Delsarte–Yudin and Cohn–Woo three-point bounds for 35 particles on the sphere S¹² with the Riesz repulsion 1/r²

N = 35 classical particles lie on the unit sphere in ℝ¹³, and r is the chord between two. The energy E sums 1/r² over all 595 pairs, and E₀ is its minimum.

Bounds are rounded outwards (lower ones down, upper ones up) after allowing for numerical error, which can move even a round value. The percentages that pairs and triples leave or close come from the printed bounds.

With t = x·y = 1 − r²/2, a pair has f(t) = 1/(2 − 2t). The zonal polynomials of S¹² are P₁ = t, P₂ = (13t² − 1)/12, P₃ = (5t³ − t)/4, P₄ = (85t⁴ − 30t² + 1)/56, … By the addition theorem, each structure factor S_k = 1 + (2/35) Σ_pairs P_k(t) is a sum of squares. For h = Σ c_k P_k,
E = 612.5 c₀ − 17.5 h(1) + Σ_pairs (f − h) + 17.5 Σ_(k≥1) c_k S_k,
so E₀ ≥ 612.5 c₀ − 17.5 h(1) if h ≤ f and c₁, c₂, … ≥ 0.

Where should h touch f? The uniform moments are ⟨t^j⟩ = 0, 1/13, 0, 1/65, … If S₁ to S_m vanished, a particle's 34 partners would have Σ t^j = 35⟨t^j⟩ − 1 = −1, 22/13, −1, −6/13, … up to j = m. Rule m, the Gauss or Radau quadrature for these sums, puts w partners at each root t of a polynomial. As f's derivatives are nonnegative, its Hermite interpolant there is an h ≤ f. Each has c_k ≥ 0, and proves E₀ ≥ 17.5 Σ w f. The last column is the rule's own 1 + Σ w P_(m+1)(t), which no real configuration can make negative. All entries are calculated from the unrounded t and w.
m | polynomial | t (w) | f(t) | lower bound | S_(m+1)
1 | 34t + 1 | −1/34 (34) | 0.4857 | 288.9 | −1.8
2 | (t + 1)(143t − 3) | −1 (1.68), 0.021 (32.32) | 0.2500, 0.5107 | 296.21 | −0.85
3 | 91t² + 52t − 3 | −0.624 (4.13), 0.053 (29.87) | 0.3078, 0.5279 | 298.187 | 1.7
At m = 4, the rule has a root outside (−1, 1). Rule 3 has S₅ = 1.2, S₆ = 0.78, S₇ = 1.0, S₈ = 1.0, S₉ = 1.0, and nothing negative up to k = 16, so by duality those degrees add nothing.

For an explicit h of degree 3, round the nodes to −0.6, −0.6, 0.1, 0.1 (doubled where h is tangent). Calculated unrounded and shown to 5 decimals, f's divided differences are
order 0: 0.3125, 0.3125, 0.55556, 0.55556
order 1: 0.19531, 0.34722, 0.61728
order 2: 0.21701, 0.3858
order 3: 0.24113
h = 0.3125 + 0.19531(t + 0.6) + 0.21701(t + 0.6)² + 0.24113(t + 0.6)²(t − 0.1)
= 0.49913 + 0.5136t + 0.48225t² + 0.24113t³
= 0.53623 + 0.56182 P₁ + 0.44516 P₂ + 0.1929 P₃.
Here f − h = (t + 0.6)²(t − 0.1)² f⁽⁴⁾(ξ)/24 ≥ 0, h(1) = 1.73611 and E₀ ≥ 298.0.

Could real particles follow rule 3? Call its shells A, B. The polynomials ℓ_a = Σ ℓ_ak P_k that are 1 on shell a and 0 on the others are 0.078 − 1.477 P₁, 0.922 + 1.477 P₁. Sums of their products would be uniform averages, so a pair in shell c, at t, would carry 35 Σ ℓ_ak ℓ_bk P_k(t)/n_k − ℓ_a(1)δ_bc − ℓ_b(1)δ_ac triangles with the other sides a and b, where n_k = 1, 13 counts harmonics. The table uses the unrounded t and ℓ.
ab on c | Gram determinant | count
AA on A | −0.656 | −0.655
AB on A | 0.259 | 3.784
BB on A | 0.601 | 26.086
AA on B | 0.259 | 0.523
AB on B | 0.601 | 3.606
BB on B | 0.992 | 25.265
The count is negative for AA on A. About one particle, each of its B partners would see others at azimuthal cosines −0.629 (×3.606), 0.05 (×25.265), so (from the unrounded values) their structure factors on S¹¹ would start 0, 0, 0.14, 1.61, 1.18, 0.76.

For three distinct particles x, y, z let u = x·y, v = x·z, p = y·z − uv and q = (1 − u²)(1 − v²). The zonal polynomials of the azimuths about x become Q₀ = 1, Q₁ = p, Q₂ = (12p² − q)/11, Q₃ = (14p³ − 3pq)/11, Q₄ = (224p⁴ − 84p²q + 3q²)/143, Q₅ = (288p⁵ − 160p³q + 15pq²)/143, … Averaged over triples, M_k[i, j] = 33⟨u^i v^j Q_k⟩ + ⟨u^(i+j) (1 − u²)^k⟩ is positive semidefinite, by the same addition theorem, and the Gram determinant requires q ≥ p². A semidefinite program adds this up to total degree D, and interval arithmetic verifies its bound.
D | moments | nearest shells t (w) with w > 0.06, uncertified | lower bound | seconds
6 | 22 | −1 (0.2), −0.59 (3.9), 0.02 (16.4), 0.09 (13.5) | 298.323 | 0.1
8 | 40 | −0.73 (2.3), −0.24 (4.4), 0.06 (27), 0.45 (0.2) | 298.778 | 0.8
10 | 66 | −1 (0.2), −0.71 (2.1), −0.34 (1.4), −0.02 (20.3), 0.16 (10) | 298.901 | 1.4
12 | 101 | …, −0.88 (0.2), −0.65 (2.6), −0.22 (0.8), −0.001 (24), 0.2 (6.2) | 298.955 | 6.1
14 | 146 | −1 (0.1), −0.66 (3), 0 (25.6), 0.21 (5.3) | 298.960 | 7.5
16 | 203 | −1 (0.1), −0.66 (3), 0 (25.6), 0.21 (5.3) | no gain | 10

The best of 1000 numerical descents has, numerically, 14 kinds of site, with t from −0.811 to 0.292. Its verified energy gives 298.960 ≤ E₀ ≤ 299.185. Random positions average 327.25, so the correlation energy (the amount that the upper bound saves) is 28.07. Pairs alone leave 3.6% of the correlation energy. Triples close 13.6% of that at D = 6, 59.2% at D = 8, 71.5% at D = 10, 77.0% at D = 12, 77.5% at D = 14 and 77.5% at D = 16, leaving 0.80%.

At D = 8 the gain over pairs (uncertified) falls to 46% without M₀, 22% without M₁ and 60% without M₂. It stays above 95% without any one of q ≥ p², M₃ and M₄. At D = 14, S₁ to S₅ are 0, 0.0042, 0.049, 1.8, 0.88 in the relaxed optimum (where 0 means under 10⁻⁴) and 7.6×10⁻⁷, 0.0050, 0.13, 1.7, 0.96 in the trial. On the trial, the certificate's slack comes from penalized triangles (57%), M₂ (18%), M₀ (12%), M₁ (8%) and smaller terms (5%). No pair's slack can exceed the gap, so interval bounds on it show that a ground state has every r ≥ 0.43.